A one-dimensional mixture of three Bose gases with contact repulsion

Spinless particles fill an infinite line, with ħ = 1, total density 1 and pair potentials λc δ(x − x′). We bound the ground-state energy per particle, E, at λ = 0.02, 0.2, 0.5 and 2.

Species | Density | Mass | c with A | c with B | c with C
A (boson) | 0.5 | 1 | 4 | 2 | 0
B (boson) | 0.1 | 4 | 2 | 5 | 4
C (boson) | 0.4 | 5 | 0 | 4 | 2

Bounds on E and e(γ) are rounded outwards (lower ones down, upper ones up). Gaps come from the printed numbers.

A Lieb–Liniger gas of density n, inverse mass μ and coupling g has the energy density μn³e(γ)/2, with γ = g/(μn). Here e rises from γ at weak coupling to π²/3, and is enclosed from its integral equation, at the unrounded γ. The lowest state of any symmetry is bosonic, so this is a lower bound for any set of species that share μ and g. Split H into such pieces, where the μ's of those that hold a species add to at most its 1/mass, and the g's of those that hold a pair to at most its λc. The pieces' energies add to a lower bound.

λ | Piece | n | μ | g | γ | e(γ) ≥ | Energy
0.02 | AB | 0.6 | 0.14 | 0.04 | 0.476 | 0.3512 | 0.005310
0.02 | BC | 0.5 | 0.11 | 0.0383 | 0.696 | 0.4807 | 0.003305
0.02 | A | 0.5 | 0.86 | 0.04 | 0.0930 | 0.08154 | 0.004383
0.02 | C | 0.4 | 0.09 | 0.0017 | 0.0472 | 0.04301 | 0.000124
So E ≥ 0.01312. Unused coupling: BB 0.0217, BC 0.0417.
0.2 | AB | 0.6 | 0.092 | 0.15 | 2.72 | 1.2750 | 0.012668
0.2 | BC | 0.5 | 0.158 | 0.355 | 4.49 | 1.6804 | 0.016594
0.2 | A | 0.5 | 0.908 | 0.65 | 1.43 | 0.83410 | 0.047335
0.2 | C | 0.4 | 0.042 | 0.045 | 2.68 | 1.2640 | 0.001699
So E ≥ 0.0782. Unused coupling: AB 0.25, BB 0.495, BC 0.445.
0.5 | AB | 0.6 | 0.13 | 0.41 | 5.26 | 1.810 | 0.02541
0.5 | BC | 0.5 | 0.12 | 0.73 | 12.2 | 2.443 | 0.01832
0.5 | A | 0.5 | 0.87 | 1.59 | 3.66 | 1.510 | 0.08211
0.5 | C | 0.4 | 0.08 | 0.27 | 8.44 | 2.186 | 0.00560
So E ≥ 0.1314. Unused coupling: AB 0.59, BB 1.36, BC 1.27.
2 | AB | 0.6 | 0.25 | 2.7 | 18.0 | 2.671 | 0.0721
2 | A | 0.5 | 0.75 | 5.3 | 14.1 | 2.536 | 0.1189
2 | C | 0.4 | 0.2 | 4 | 50.0 | 3.042 | 0.0195
So E ≥ 0.210. Unused coupling: AB 1.3, BB 7.3, BC 8.

From above, a group of species shares one Lieb–Liniger wavefunction, with μ averaged over its particles and g over its pairs. Groups that overlap are independent, and add the mean field λc n n′ for each two of their species. Separate domains divide the line; n is then the density inside one, and its energy is weighted by its share.

λ | Group | Domain (share) | n | μ | g | γ | e(γ) ≤ | Energy
0.02 | A | 1 (0.84) | 25/42 | 1 | 0.08 | 0.134 | 0.1147 | 0.010160
0.02 | C | 1 (0.84) | 10/21 | 0.2 | 0.04 | 0.420 | 0.3159 | 0.002865
0.02 | B | 2 (0.16) | 0.625 | 0.25 | 0.1 | 0.640 | 0.4490 | 0.002192
So E ≤ 0.01522.
0.2 | A | 1 (0.86) | 25/43 | 1 | 0.8 | 1.38 | 0.8107 | 0.06851
0.2 | C | 1 (0.86) | 20/43 | 0.2 | 0.4 | 4.30 | 1.645 | 0.01423
0.2 | B | 2 (0.14) | 5/7 | 0.25 | 1 | 5.60 | 1.863 | 0.01188
So E ≤ 0.0947.
0.5 | A | 1 (0.87) | 50/87 | 1 | 2 | 3.48 | 1.471 | 0.12147
0.5 | C | 1 (0.87) | 40/87 | 0.2 | 1 | 10.9 | 2.370 | 0.02004
0.5 | B | 2 (0.13) | 10/13 | 0.25 | 2.5 | 13.0 | 2.486 | 0.01839
So E ≤ 0.1599.
2 | A | 1 (0.88) | 25/44 | 1 | 8 | 14.1 | 2.535 | 0.2046
2 | C | 1 (0.88) | 5/11 | 0.2 | 4 | 44.0 | 3.011 | 0.0249
2 | B | 2 (0.12) | 5/6 | 0.25 | 10 | 48.0 | 3.033 | 0.0263
So E ≤ 0.256.

Method | λ = 0.02 | λ = 0.2 | λ = 0.5 | λ = 2
E ≥, pieces of one species (0.03 s per λ) | 0.01094 | 0.0680 | 0.1151 | 0.182
E ≥, pieces of up to two species (0.04 s) | 0.01312 | 0.0782 | 0.1314 | 0.210
E ≥, pieces of up to three species (0.04 s) | 0.01312 | 0.0782 | 0.1314 | 0.210
E ≤, all independent | 0.01615 | 0.1201 | 0.2452 | 0.703
E ≤, one group | 0.01698 | 0.1332 | 0.2685 | 0.591
E ≤, all apart | 0.02717 | 0.1881 | 0.3426 | 0.614
E ≤, best grouping | 0.01522 | 0.0947 | 0.1599 | 0.256
best gap/upper bound | 14% | 17% | 18% | 18%